Gap between bands 1 and 2 of a Dirac cone in a hexagonal superlattice with plane group p6

In the infinite plane, H = σ·p + U + mσz with p = −i∇ and

U = 0.05 C₂
m = −0.2 C₁
C₁ = cos x + cos y + cos(x − y)
C₂ = cos(3x − y) + cos(2x − 3y) + cos(x + 2y)

The coordinates are the phases of the reciprocal basis vectors b₁ and b₂, the second anticlockwise of the first, and energies are in units of ħ|b₁| times the cone's velocity. Reciprocal vectors G = (h, j) have integer entries, and |G|² = h² + hj + j². Number the bands in order as …, −1, 1, …, continuing from the bare cones. Bound Δ = min E₂(k) − max E₁(k).

Bounds, including those on ‖W‖ and |k| below, are rounded outwards (lower ones down, upper ones up). Percentages and bounds on Δ come from the printed numbers.

Subdivision and term-by-term estimates bound the two entries of W = U + mσz: −0.49 ≤ −0.2 C₁ + 0.05 C₂ ≤ 0.31 and −0.38 ≤ 0.2 C₁ + 0.05 C₂ ≤ 0.75. So ‖W‖ ≤ 0.75.

H has no lowest level, so a truncated matrix A gives no bound by itself. In the window |E| < 1.1, and for |k| ≤ 0.578, an omitted wave keeps a margin d = |G| − 0.578 − 0.75 − 1.1. If every d is positive, the omitted block of H − E has an inverse between ±1/d, even while W is being switched on. So by the Schur complement, with N states kept, bands 1 and 2 lie between levels N/2 + 1 and N/2 + 2 of A − R and the same levels of A + R, where R = Σ W|p⟩⟨p|W/d over the omitted states. A bound counts only if it falls inside the window. Where a coarse search puts the edges:

states | least d | E₁ at K′, in A | certified | E₂ at K′, in A | certified
14 | (√3 − 0.578) − 1.85 ≈ −0.70 | 0.4399 | no bound | 0.5775 | no bound
38 | (√7 − 0.578) − 1.85 ≈ 0.22 | 0.4502 | [0.439, 0.461] | 0.5782 | [0.567, 0.589]
86 | (√13 − 0.578) − 1.85 ≈ 1.18 | 0.44984 | [0.44951, 0.45017] | 0.57813 | [0.57777, 0.57850]
170 | (√25 − 0.578) − 1.85 ≈ 2.57 | 0.44972 | [0.44971, 0.44972] | 0.57799 | [0.57798, 0.57799]

In A, E₁ is too low with 14 states and too high with 38 or 86 states, and E₂ is too low with 14 states and too high with 38 or 86 states. The lattice's symmetries, with the spin turned to match, leave 1/6 of the zone, a triangle with corners Γ = (0, 0), K′ = (2/3, −1/3) and K = (1/3, 1/3).

k | bare cones | E₁ | E₂
Γ | 0, 1.00 | [0.005, 0.006] | [0.910, 0.911]
(1/2, 0) | 0.50, 0.50 | [0.402, 0.403] | [0.578, 0.579]
K′ | 0.58, 0.58 | [0.449, 0.450] | [0.577, 0.578]

A is affine in k. On a triangle, the top Ritz value of A + R in the centre's states up to band 1 is convex, and so greatest at a corner. Six triangles give E₁ ≤ 0.504:

corners | top Ritz value there
Γ, (1/3, −1/6), (1/6, 1/6) | 0.008, 0.273, 0.273
(1/6, 1/6), (1/3, −1/6), (1/3, 1/12) | 0.272, 0.273, 0.353
(1/6, 1/6), (1/3, 1/12), (1/4, 1/4) | 0.273, 0.351, 0.394
(1/4, 1/4), (1/3, 1/12), K | 0.393, 0.358, 0.487
(1/3, −1/6), (1/2, 0), K | 0.301, 0.427, 0.504
(1/3, −1/6), K′, (1/2, 0) | 0.299, 0.494, 0.430

For E₂, add to A − R a large multiple of the projector on the centre's states up to band 1. By its rank, the least eigenvalue is still at most the level that bounds E₂. That is concave, and so least at a corner. Six triangles give E₂ ≥ 0.531:

corners | least eigenvalue there
Γ, (1/3, −1/6), (1/6, 1/6) | 0.902, 0.710, 0.710
(1/6, 1/6), (1/3, −1/6), (1/3, 1/12) | 0.711, 0.705, 0.632
(1/6, 1/6), (1/3, 1/12), K | 0.706, 0.631, 0.531
(1/3, −1/6), (1/2, 0), (1/3, 1/12) | 0.701, 0.542, 0.631
(1/3, −1/6), K′, (1/2, 0) | 0.690, 0.537, 0.541
(1/3, 1/12), (1/2, 0), K | 0.617, 0.560, 0.543

Conversely, E₁ ≥ 0.449718 at K and E₂ ≤ 0.577987 at K′, so Δ ≤ 0.128269. The slack is the distance to that, as a share of its size. Now bisect the worst cell repeatedly, each half keeping its parent's bound if that is better.

triangles | max E₁ ≤ | min E₂ ≥ | Δ ≥ | slack | time
6 + 6 | 0.504 | 0.531 | 0.027 | 79% | 0.5 s
24 + 24 | 0.452 | 0.566 | 0.114 | 11% | 2.2 s
100 + 100 | 0.449719 | 0.577966 | 0.128247 | 0.017% | 10 s

So 0.128247 ≤ Δ ≤ 0.128269. Discarding the cells whose bounds rule them out puts the maximum within 0.0023 of K and the minimum within 0.17 of K′, up to symmetry.